Density-matrix bounds for boryldiazene (H₂BNNH) as the N1–N2 bond stretches, (6e, 6o)

The model geometry is Cs, with these bond lengths in Å: N1–N2 1.20; B–N2 1.35; N1–H1 1.02; B–H2, B–H3 1.20. Angles: N1–N2–B 180°, H2–B–N2 117°, H1–N1–N2 115°. Dihedral: H2–B–N1–H1 93°. From there N1–N2 is set to r = 1, 1.2, 1.4, 1.7 and 2 Å, the pieces moving rigidly. At each point H is the Coulomb Hamiltonian of 6 electrons in the 6 natural orbitals of a ¹A′ CASSCF/cc-pVDZ solution, with 8 inner orbitals (7 a′, 1 a″) kept full. This finite model is defined by its integrals in double precision, and its lower bounds say nothing about the continuum.

Orbitals at 1.2 Å (Cs labels; main atomic weights):
1 (a′): σ(N1–N2); N1 2p 48%, N2 2p 35%
2 (a′): π(B–N2); N2 2p 73%, B 2p 23%
3 (a″): π(N1–N2); N1 2p 50%, N2 2p 49%
4 (a″): π*(N1–N2); N 2p 97%
5 (a′): π*(B–N2); B 2p 51%, N2 2p 18%, non-valence 20%
6 (a′): σ*(N1–N2); N1 2p 33%, N2 2p 27%, N2 2s 17%

E(r) is H's lowest singlet eigenvalue, in millihartree (mEh) from −135.275 hartree. The correlation energy will mean its depth below the restricted Hartree–Fock solution of H that is reached from Φ, the closed-shell determinant of these orbitals with most weight in that state. How do the lower bounds hold up along this path, and do MP2 or coupled cluster fall below them?

Energy bounds are rounded outwards (lower ones down, upper ones up), and MP2, CCSD and CCSD(T) energies towards E. The bounds' gaps, and the percentages that follow, come from the printed numbers.

⟨H⟩ is linear in the one- and two-electron density matrices (the moments), so its minimum under conditions that every state obeys is a lower bound, here certified in interval arithmetic. The minimizing moments are called the optimum. With annihilators a, occupations n = a†a and their total N, ⟨B†B⟩ ≥ 0 for any linear combination B of monomials aa (D), a†a† (Q) or a†a (G). For aaa (T1) or a†aa (T2), the three-electron terms cancel in ⟨B†B + BB†⟩ ≥ 0. The moments are spin-invariant, and obey the sum rules ⟨X(N − 6)⟩ = ⟨XS_z⟩ = 0 for X = 1 or a†a.

Full CI gives the trial state Ψ (¹A′), which is numerically exact, so the gaps below are the lower bounds' own slack.
r | natural occupations | weight of Φ | correlation energy | E ≤
1 Å | 1.99 1.98 1.96 0.04 0.02 0.01 | 0.97 | 76.1 | 29.130
1.2 Å | 1.98 1.97 1.93 0.07 0.03 0.02 | 0.94 | 102 | −102.167
1.4 Å | 1.97 1.96 1.86 0.14 0.04 0.03 | 0.90 | 133 | −74.655
1.7 Å | 1.96 1.90 1.70 0.30 0.10 0.04 | 0.80 | 180 | 14.337
2 Å | 1.95 1.77 1.46 0.53 0.24 0.04 | 0.64 | 166 | 78.028

Lower bounds, with each gap as a share of the correlation energy:
r | DQ | DQG | DQG+T1 | DQG+T1+T2
1 Å | −235 (347%) | 25.62 (4.6%) | 28.128 (1.3%) | 29.004 (0.17%)
1.2 Å | −470 (361%) | −107.53 (5.3%) | −104.112 (1.9%) | −102.462 (0.29%)
1.4 Å | −568 (371%) | −82.61 (6.0%) | −77.78 (2.3%) | −75.290 (0.48%)
1.7 Å | −666 (378%) | 1.12 (7.3%) | 9.01 (3.0%) | 12.950 (0.77%)
2 Å | −778 (516%) | 63.59 (8.7%) | 71.95 (3.7%) | 76.197 (1.1%)
mean seconds | 0.08 | 0.1 | 0.3 | 1.0

Next is the DQG optimum, uncertified. An eigenvalue is the least value of a condition's mean square over B with coefficients of norm 1 (– if above −10⁻⁵).
r | DQG gap | largest difference from Ψ's occupations | T1 eigenvalue | T2 eigenvalue | gap closed by T1
1 Å | 3.51 | 0.0028 | −0.0032 | −0.0047 | 71%
1.2 Å | 5.363 | 0.0069 | −0.0048 | −0.0070 | 64%
1.4 Å | 7.955 | 0.013 | −0.0072 | −0.011 | 61%
1.7 Å | 13.217 | 0.014 | −0.016 | −0.025 | 60%
2 Å | 14.438 | 0.049 | −0.028 | −0.048 | 58%

At 1.2 Å, Ψ has the leading weights |222000⟩ 0.940, |220200⟩ 0.029, |202020⟩ 0.010 (digits are occupations of that point's natural orbitals, in order). The DQG optimum violates T2, for example on orbitals 2 [π(B–N2)], 3 [π(N1–N2)], 4 [π*(N1–N2)] and 5 [π*(B–N2)]. Take B₁ = a†₃↓a₄↑a₂↑ and B₂ = a†₂↓a₅↑a₂↑ (braces are anticommutators).
rounded mean of | Ψ | DQG
{B₁†, B₁} = n₂↑(1−n₃↓)n₄↑ + (1−n₂↑)n₃↓(1−n₄↑) = n₃↓ − n₂↑n₃↓ + n₂↑n₄↑ − n₃↓n₄↑ | 0.0416 | 0.0434
{B₂†, B₂} = n₂↑(1−n₂↓)n₅↑ + (1−n₂↑)n₂↓(1−n₅↑) | 0.0011 | 0.0003
{B₁†, B₂} = −[n₂↑ + (1−n₂↑)]a†₂↓a†₄↑a₅↑a₃↓ = −a†₂↓a†₄↑a₅↑a₃↓ | 0.0049 | 0.0091
In the last column the cross term's size exceeds the Cauchy–Schwarz limit √(0.0434×0.0003) = 0.0036. For B = B₁ − 4B₂, ⟨B†B + BB†⟩ = 0.0434 + 16×0.0003 − 8×0.0091 = −0.0246, against 0.0200 in Ψ. Alone, this 2×2 block gives E ≥ −107.22, closing 5.8% of the gap.

That optimum also violates T1, for example on orbitals 1 [σ(N1–N2)], 2 [π(B–N2)], 5 [π*(B–N2)] and 6 [σ*(N1–N2)]. Take B₁ = a₅↓a₂↑a₁↑ and B₂ = a₆↑a₁↓a₁↑.
rounded mean of | Ψ | DQG
{B₁†, B₁} = n₁↑n₂↑n₅↓ + (1−n₁↑)(1−n₂↑)(1−n₅↓) = 1 − n₁↑ − n₂↑ − n₅↓ + n₁↑n₂↑ + n₁↑n₅↓ + n₂↑n₅↓ | 0.0021 | 0.0010
{B₂†, B₂} = n₁↑n₁↓n₆↑ + (1−n₁↑)(1−n₁↓)(1−n₆↑) | 0.0011 | 0.0003
{B₁†, B₂} = [n₁↑ + (1−n₁↑)]a†₂↑a†₅↓a₆↑a₁↓ = a†₂↑a†₅↓a₆↑a₁↓ | 0.0005 | 0.0020
In the last column the cross term's size exceeds the Cauchy–Schwarz limit √(0.0010×0.0003) = 0.0005. For B = B₁ − B₂, ⟨B†B + BB†⟩ = 0.0010 + 0.0003 − 2×0.0020 = −0.0027, against 0.0022 in Ψ. Alone, this 2×2 block gives E ≥ −107.41, closing 2.2% of the gap.

At 2 Å, where the DQG gap is largest in mEh, Ψ has the leading weights |222000⟩ 0.636, |220200⟩ 0.189, |211110⟩ 0.066. The DQG optimum violates T1, for example on orbitals 2 [σ(N1–N2)], 3 [π(N1–N2)], 4 [π*(N1–N2)] and 5 [σ*(N1–N2)]. Take B₁ = a₅↓a₅↑a₂↑ and B₂ = a₅↑a₄↑a₃↓.
rounded mean of | Ψ | DQG
{B₁†, B₁} = n₂↑n₅↑n₅↓ + (1−n₂↑)(1−n₅↑)(1−n₅↓) = 1 − n₂↑ − n₅↑ − n₅↓ + n₂↑n₅↑ + n₂↑n₅↓ + n₅↑n₅↓ | 0.002 | 0.002
{B₂†, B₂} = n₃↓n₄↑n₅↑ + (1−n₃↓)(1−n₄↑)(1−n₅↑) | 0.002 | −0.002
{B₁†, B₂} = −[n₅↑ + (1−n₅↑)]a†₂↑a†₅↓a₄↑a₃↓ = −a†₂↑a†₅↓a₄↑a₃↓ | 0.001 | −0.014
The last column's −0.002 for B₂ is already impossible, and the cross term makes it worse. For B = B₁ + B₂, ⟨B†B + BB†⟩ = 0.002 − 0.002 − 2×0.014 = −0.028, against 0.006 in Ψ. Alone, this 2×2 block gives E ≥ 64.36, closing 5.3% of the gap.

That optimum also violates T2, for example on orbitals 2 [σ(N1–N2)], 4 [π*(N1–N2)] and 5 [σ*(N1–N2)]. Take B₁ = a†₄↑a₅↑a₂↑ and B₂ = a†₄↓a₅↑a₂↓.
rounded mean of | Ψ | DQG
{B₁†, B₁} = n₂↑(1−n₄↑)n₅↑ + (1−n₂↑)n₄↑(1−n₅↑) = n₄↑ − n₂↑n₄↑ + n₂↑n₅↑ − n₄↑n₅↑ | 0.040 | 0.005
{B₂†, B₂} = n₂↓(1−n₄↓)n₅↑ + (1−n₂↓)n₄↓(1−n₅↑) | 0.006 | −0.004
{B₁†, B₂} = −[n₅↑ + (1−n₅↑)]a†₂↑a†₄↓a₄↑a₂↓ = −a†₂↑a†₄↓a₄↑a₂↓ | 0.002 | −0.015
The last column's −0.004 for B₂ is already impossible, and the cross term makes it worse. For B = B₁ + B₂, ⟨B†B + BB†⟩ = 0.005 − 0.004 − 2×0.015 = −0.029, against 0.050 in Ψ. Alone, this 2×2 block gives E ≥ 64.04, closing 3.1% of the gap.

MP2, CCSD (iterated from the CISD amplitudes) and CCSD(T) are floating-point values for the same H, on the restricted Hartree–Fock solution that Φ relaxes to. A value below a lower bound is marked with the first rung that shows it. A ? means that the printed bounds do not decide. Unmarked values lie above E.
r | HOMO–LUMO gap (hartree) | MP2 | CCSD | CCSD(T)
1 Å | 0.97 | 41.0 | 29.38 | 29.323
1.2 Å | 0.74 | −86.0 | −101.52 | −101.64
1.4 Å | 0.60 | −55.9 | −72.96 | −73.27
1.7 Å | 0.44 | 63.2 | 22.2 | 13.05 ?
2 Å | 0.42 | 208.6 | 98.2 | 55.1 < DQG
CCSD(T) is below this H's exact energy at 2 Å, by at least 76.197 − 55.1 = 21.097 mEh (13% of the correlation energy).

One point's lower bound and another's upper bound enclose E(2 Å) − E(1.2 Å), which the trial energies put at 180.195.
conditions | at least | at most | width over that
DQG | 63.59 − (−102.167) = 165.757 | 78.028 − (−107.53) = 185.558 | 11%
DQG+T1 | 71.95 − (−102.167) = 174.117 | 78.028 − (−104.112) = 182.14 | 4.5%
DQG+T1+T2 | 76.197 − (−102.167) = 178.364 | 78.028 − (−102.462) = 180.49 | 1.2%
DQG proves that 1.2 Å is the lowest of these points in this orbital space, whereas DQ cannot rule out 1 Å, 1.4 Å, 1.7 Å or 2 Å.